An acceptor in a spherical valence band

The Luttinger parameters are γ₁ = 1 and γ₂ = γ₃ = 0.35. With spin-3/2 matrices J, in effective atomic units, H = 0.9375p² − 0.35(p·J)² − 1/r. Enclose E, the lowest level with total angular momentum F = 7/2 and even parity, in the 3D continuum.

Bounds are rounded outwards (lower ones down, upper ones up), and each ε up to which W ≥ 0 is proved is rounded down. Gaps and percentages come from the printed numbers.

The bands' inverse masses are 0.3 and 1.7. The kinetic energy is ½p·Gp for a 12×12 matrix G, whose symmetric choice has eigenvalues −0.4 (×4), 1.35 (×6) and 2.75 (×2). The momenta commute, so 0.7iε_abc J_c can be added to G_ab for free, which makes them 0.3 (×10) and 4.5 (×2).

The kinetic energy is at least 0.15p², and the sector's lowest Coulomb level has n = 3, so E ≥ −1/(2·0.3·3²) ≥ −0.1852. From above, the trial function r² e^(−λr) with nℓ = 3d has ⟨H⟩ = 0.6λ² − (1/3)λ, and λ = 0.28 gives E ≤ −0.0462.

To prove E ≥ ε, show that H − ε has no negative eigenvalue. For a share t of the kinetic energy, write H − ε = [t(p² + λ²)/2 − 1/r] + W. The bracket is diagonal in the Sturmians, which are Coulomb functions with the common exponent λ and ⟨1/r⟩ = 1. Its entries are tλn − 1, with n = radial nodes + ℓ + 1, so only the first few are negative. W is a sum of squares ‖Xψ‖². Projecting each Xψ on a few Sturmians can only lower it, and leaves a finite matrix (Bazley–Fox).

Take t = 0.29, λ = 0.87 and ε = −0.1098, so that W = ½p·(G − 0.29)p + 0.0000495. Drop the last term, which is positive. Let c₁ to c₈ be ψ's coefficients on (nℓ) = 3d, 4d, 5d, 5g, 6d, 6g, 7d, 7g. The bracket is nonnegative on all others, and on these it gives
  −0.2431c₁² + 0.0092c₂² + 0.2615c₃² + 0.2615c₄² + 0.5138c₅² + 0.5138c₆² + 0.7661c₇² + 0.7661c₈².
Projected on n ≤ 6, the term in p·(G − t)p adds
  1.178(c₁ + 0.3843c₂ − 0.06390c₃ + 0.9462c₄ − 0.1252c₅ + 0.3591c₆ − 0.06261c₇ + 0.1403c₈)²
  + 1.304(c₂ + 0.4015c₃ − 0.04933c₄ − 0.3258c₅ + 0.9342c₆ − 0.1629c₇ + 0.3652c₈)²
  + 1.189(c₃ − (5√5/91)c₄ + 0.003838c₅ − 7.305e-4 c₆ − 0.4057c₇ + 0.9094c₈)²
  + 0.03269(c₄ + 0.2091c₆ − 0.04568c₈)²
  + 0.01116(c₅ − (10√3/91)c₆ + (2/3)c₇ − (5√66/91)c₈)²
  + 0.02451(c₆ + (√22/11)c₈)²
  + 0.004350(c₇)²
  + 0.01946(c₈)².
The sum has the diagonal 0.935, 1.49, 1.67, 1.37, 0.682, 1.83, 1.01, 1.97. Eliminating c₈ down to c₁ gives the pivots 1.97, 0.868, 1.69, 0.569, 1.30, 0.739, 0.386, 0.0034. With no negative pivots, E ≥ −0.1098.

Now every square is projected on n ≤ N + 1. The upper bound is Rayleigh–Ritz's on n ≤ N, with its own λ, and both are checked in interval arithmetic.
N | functions | λ | t | lower | upper | gap/binding | seconds, given λ
3 | 1 | 0.9 | 0.28 | −0.1138 | −0.046 | 0.62 | 0.07
4 | 2 | 0.85 | 0.298 | −0.1113 | −0.046 | 0.60 | 0.05
5 | 4 | 0.85 | 0.298 | −0.10923 | −0.10854 | 0.0063 | 0.05
7 | 8 | 0.85 | 0.298 | −0.109102 | −0.109035 | 6.1e-4 | 0.07
9 | 12 | 0.85 | 0.298 | −0.1090848 | −0.1090715 | 1.2e-4 | 0.05
12 | 18 | 0.85 | 0.298 | −0.1090802 | −0.10907849 | 1.6e-5 | 0.07
16 | 26 | 0.85 | 0.298 | −0.10907927 | −0.109079043 | 2.1e-6 | 0.06
22 | 38 | 1.5 | 0.096 | −0.1090790965 | −0.1090790891 | 6.8e-8 | 0.08
The binding energy obeys 0.1090790891 ≤ −E ≤ 0.1090790965, and relative gaps use its lower end. The earlier lower bounds fall short of the best upper one by 70% (heaviest mass) and 0.66% (the worked projection).

At N = 12 and λ = 0.85, a small t leaves more Sturmians with tλn < 1, and a large t makes W ≥ 0 fail sooner:
t | 1/(tλ) | W ≥ 0 is proved up to ε = | lower
0.03 | 39.2 | −0.0109 | none found
0.07 | 16.8 | −0.0253 | none found
0.2 | 5.88 | −0.0723 | −0.1090845
0.29 | 4.06 | −0.1048 | −0.1090805
0.298 | 3.95 | −0.1077 | −0.1090802

The best Ritz function's moments (uncertified), with the first trial's in brackets, are ⟨1/r⟩ ≈ 0.218 (0.0933), ⟨r⟩ ≈ 5.48 (12.5) and ⟨p²⟩ ≈ 0.678 (0.0784). The weights of ℓ = 2 and 4 are 0.5093 and 0.4907.

Other levels, bounded the same way:
sector | level | lower | upper | level − E ≥ | ≤
F = 3/2, even | 1 | −0.92852 | −0.92848 | −0.81945 | −0.81940
F = 3/2, odd | 1 | −0.38364 | −0.38360 | −0.27457 | −0.27452
F = 5/2, odd | 1 | −0.23028 | −0.23027 | −0.12121 | −0.12119

Varying a factor on γ₂ and γ₃:
factor | binding at least | at most
0.3 | 0.05559 | 0.05560
0.6 | 0.06419 | 0.06420
0.9 | 0.09064 | 0.09065
1 | 0.10907 | 0.10908